7 repelling beads joined by 8 springs

Classical beads a to g move in three dimensions. Each of the springs ab, ae, bc, bd, cd, cg, de, df has the energy r²/2, and each of the 21 pairs of beads adds 1/r, r being their distance. Springs can cross. Enclose the lowest energy E₀.

Bounds are rounded outwards (lower ones down, upper ones up), the best c down, and energies in other dimensions up. Gaps come from the printed bounds.

For any w > 0, 1/r ≥ m(w) − wr²/2 with m = (3/2)w^(1/3), and equality at w = 1/r³. Giving each pair a weight w leaves Σ m(w) plus a quadratic form in the positions, with the matrix Ω = L − L(w), where L is the springs' graph Laplacian and L(w) that of the weights. So Ω ⪰ 0 proves E₀ ≥ Σ m(w).

Equal weights. The degrees are 2, 3, 3, 4, 2, 1, 1, and det(λ − L) = λ(λ⁶ − 16λ⁵ + 98λ⁴ − 290λ³ + 431λ² − 300λ + 77). Its lowest nonzero root, 0.66381, must cover the eigenvalue 7w of L(w), so w = 0.09483 and E₀ ≥ 14.36.

Paths. There are 8, 9, 4 pairs at graph distances D = 1, 2, 3. Try w = c/D³. By Cauchy–Schwarz a pair's r² is at most D times the sum of r² along a shortest path, so it loads each spring there by c/D², shared equally among such paths. The loads, divided by c, are
cd df: 1 + 3/4 + 2/9 = 1.9722
de: 1 + 3/4 + (3/2)/9 = 1.9167
cg: 1 + 2/4 + 3/9 = 1.8333
ab: 1 + 2/4 + (3/2)/9 = 1.6667
bc: 1 + 2/4 + 1/9 = 1.6111
bd: 1 + 2/4 + (1/2)/9 = 1.5556
ae: 1 + 1/4 + (1/2)/9 = 1.3056
Loads up to 1 keep Ω ⪰ 0, so c ≈ 0.5070. The unrounded c gives m ≈ 1.1961, 0.5981, 0.3987 and E₀ ≥ 16.54. Testing Ω directly allows c = 0.5805, for 17.30.

Free weights. E is convex in the Gram matrix of the beads, so its minimum in 6 dimensions is easy to find, and its unrounded distances give the best w, here rounded down.
pairs | D | r | w | m
ab | 1 | 1.213 | 0.56 | 1.23639
ae | 1 | 1.102 | 0.747 | 1.36102
bc | 1 | 1.150 | 0.658 | 1.30467
bd | 1 | 1.146 | 0.663 | 1.30796
cd | 1 | 1.322 | 0.432 | 1.13393
cg | 1 | 1.233 | 0.533 | 1.21619
de | 1 | 1.316 | 0.439 | 1.14002
df | 1 | 1.290 | 0.465 | 1.16210
ac | 2 | 2.357 | 0.0763 | 0.63621
ad | 2 | 1.830 | 0.163 | 0.81938
be | 2 | 1.540 | 0.274 | 0.97426
bf | 2 | 2.435 | 0.0692 | 0.61583
bg | 2 | 2.281 | 0.0842 | 0.65745
ce | 2 | 2.410 | 0.0714 | 0.62229
cf | 2 | 2.268 | 0.0856 | 0.66107
dg | 2 | 2.512 | 0.063 | 0.59686
ef | 2 | 2.102 | 0.107 | 0.71212
af | 3 | 2.973 | 0.038 | 0.50430
ag | 3 | 3.483 | 0.0236 | 0.43026
eg | 3 | 3.642 | 0.0206 | 0.41119
fg | 3 | 3.198 | 0.0305 | 0.46866
Ω has the diagonal 0.392, 0.692, 1.144, 1.775, 0.341, 0.205, 0.245, and exact elimination finds only the positive pivots 0.392, 0.198, 0.797, 0.785, 0.002, 0.0006. So E₀ ≥ 17.9721. Weights of 14 digits (<0.01 s) give 17.979280, and with the best of 150 descents in 3D,
17.979280 ≤ E₀ ≤ 17.979281.

Relative to the upper bound, the gap is 20% with equal weights, 8.0% with paths, 3.8% with the best c and under 0.0001% with free weights. The relaxed optimum spans 2 dimensions (numerically), with Σx² = 9.37, 4.99 along its principal axes. In a ground state the form ½ Σ Ω_ij x_i·x_j of the 14-digit weights can't exceed their gap, 1×10⁻⁶. Past its lowest 3, the eigenvalues of that Ω exceed 0.14, so the squared distances from a plane sum to at most 2×10⁻⁵. In 1D the best found is 21.194.